Which solvable potential comes closest to a potential that changes its power in two dimensions?

In the continuum in two dimensions, H = −∇² + V(r) (ħ = 1, mass ½), with V(r) = 30r√(1 + r). With n radial nodes, bound the levels (n = 0, |m| = 1), (n = 1, m = 0), (n = 0, |m| = 2) and (n = 2, m = 0) by pointwise comparison with solvable potentials. Errors, in brackets, are relative to the kinetic energy.

Bounds are rounded outwards (lower ones down, upper ones up). Errors and the gap come from the printed numbers.

Let U be V plus the centrifugal term. If U − W ≥ c everywhere, min–max puts each level above c plus W's level, and U − W ≤ c puts it below. Each c is proved in interval arithmetic, for rounded parameters. Only some of the forms tried are listed. On each side the last is the best, leaving aside any that barely improves on a simpler one. Errors are measured from the middle of the node count's interval.

For n = 0, |m| = 1, U = 30r√(1 + r) + 0.75/r², and a validated node count gives 32.603 < E < 32.604, with a kinetic energy near 12.1.
- The Coulomb form, W = s(s − 1)/r² − b/r, has the level −b²/(2n + 2s)². With s = 1.5 and b = 9.49: W = 0.75/r² − 9.49/r and U − W ≥ 37.28, tightest at r ≈ 0.47. Adding −(9.49/3)² ≈ −10.01 gives E ≥ 27.2 (45%).
- The Pöschl–Teller form, W = α²s(s − 1)/sinh²(αr) − α²b(b + 1) sech²(αr), has the level −α²(b − s − 2n)² if b > s + 2n. With α = 0.84, s = 1.44 and b = 9.72: W = 0.44706816/sinh²(0.84r) − 73.52239104 sech²(0.84r) and U − W ≥ 80.734, tightest at r ≈ 0.28 and 0.74. Adding −(0.84·8.28)² ≈ −48.375 gives E ≥ 32.35 (2.1%).
- From below, the search found no gain from moving s away from 1.5 in the Coulomb form.
- The oscillator form, W = s(s − 1)/r² + b²r², has the level b(4n + 2s + 1). With s = 1.5 and b = 6.25: W = 0.75/r² + 39.0625r² and U − W ≤ 8.74, tightest at r ≈ 0.57. Adding 6.25·4 ≈ 25.00 gives E ≤ 33.8 (9.9%).
- The trigonometric Rosen–Morse form, W = s(s − 1)α²/sin²(αr) − bα cot(αr), has the level −b²/(2n + 2s)² + α²(n + s)² inside a wall at π/α. With α = 2.2, s = 1.93 and b = 8.94: W = 8.687316/sin²(2.2r) − 19.668 cot(2.2r) and U − W ≤ 20.837, tightest at r ≈ 0.29 and 0.72. Adding 4.246² − (8.94/3.86)² ≈ 12.664 gives E ≤ 33.51 (7.5%).
- From above, the search found no gain from moving s away from 1.5 in the oscillator form.
The gap is 9.6%. This is how far the two best curves lie from U:
r | 0.18 | 0.33 | 0.52 | 0.75 | 1
probability inside r | 2% | 15% | 50% | 85% | 98%
Pöschl–Teller, below | 0.74 | 0.05 | 0.18 | 0.001 | 0.88
trigonometric Rosen–Morse, above | 3.17 | 0.09 | 0.37 | 0.04 | 5.27

For n = 1, m = 0, U = 30r√(1 + r) − 0.25/r², and a validated node count gives 43.34 < E < 43.35, with a kinetic energy near 16.4.
- Pöschl–Teller, with α = 1.1, s = 0.5 and b = 6.82: W = −0.3025/sinh²(1.1r) − 64.532204 sech²(1.1r) and U − W ≥ 64.43, tightest at r ≈ 0 and 0.82. Adding −(1.1·4.32)² ≈ −22.58 gives E ≥ 41.8 (9.4%).
- Trigonometric Rosen–Morse, with α = 2.2, s = 1.22 and b = 7.35: W = 1.299056/sin²(2.2r) − 16.17 cot(2.2r) and U − W ≤ 28.57, tightest at r ≈ 0.15 and 0.96. Adding 4.884² − (7.35/4.44)² ≈ 21.11 gives E ≤ 49.7 (39%).
- Oscillator, with s = 0.5 and b = 5.73: W = −0.25/r² + 32.8329r² and U − W ≤ 11.31, tightest at r ≈ 0.73. Adding 5.73·6 ≈ 34.38 gives E ≤ 45.7 (14%).

For n = 0, |m| = 2, U = 30r√(1 + r) + 3.75/r², and a validated node count gives 44.683 < E < 44.684, with a kinetic energy near 16.9.
- Coulomb, with s = 2.5 and b = 19.2: W = 3.75/r² − 19.2/r and U − W ≥ 54.58, tightest at r ≈ 0.64. Adding −(19.2/5)² ≈ −14.75 gives E ≥ 39.8 (29%).
- Pöschl–Teller, with α = 0.61, s = 2.39 and b = 16.6: W = 1.23615341/sinh²(0.61r) − 108.712736 sech²(0.61r) and U − W ≥ 119.681, tightest at r ≈ 0.48 and 0.87. Adding −(0.61·14.21)² ≈ −75.136 gives E ≥ 44.54 (0.85%).
- Oscillator, with s = 2.5 and b = 5.75: W = 3.75/r² + 33.0625r² and U − W ≤ 11.19, tightest at r ≈ 0.72. Adding 5.75·6 ≈ 34.50 gives E ≤ 45.7 (6.0%).
- Trigonometric Rosen–Morse, with α = 1.6, s = 3.19 and b = 18.6: W = 17.884416/sin²(1.6r) − 29.76 cot(1.6r) and U − W ≤ 27.573, tightest at r ≈ 0.45 and 0.90. Adding 5.104² − (18.6/6.38)² ≈ 17.551 gives E ≤ 45.13 (2.6%).

For n = 2, m = 0, U = 30r√(1 + r) − 0.25/r², and a validated node count gives 64.18 < E < 64.19, with a kinetic energy near 24.8.
- Pöschl–Teller, with α = 0.74, s = 0.5 and b = 13.4: W = −0.1369/sinh²(0.74r) − 105.664896 sech²(0.74r) and U − W ≥ 105.61, tightest at r ≈ 0 and 1.2. Adding −(0.74·8.9)² ≈ −43.38 gives E ≥ 62.2 (8.0%).
- Trigonometric Rosen–Morse, with α = 1.7, s = 1.54 and b = 12.6: W = 2.403324/sin²(1.7r) − 21.42 cot(1.7r) and U − W ≤ 39.51, tightest at r ≈ 0.18 and 1.3. Adding 6.018² − (12.6/7.08)² ≈ 33.05 gives E ≤ 72.6 (34%).
- Oscillator, with s = 0.5 and b = 5.17: W = −0.25/r² + 26.7289r² and U − W ≤ 15.71, tightest at r ≈ 0.99. Adding 5.17·10 ≈ 51.70 gives E ≤ 67.5 (13%).

By these comparisons, the step from (n = 0, |m| = 1) up to (n = 1, m = 0) is between 8.2 and 13.4, which proves their order.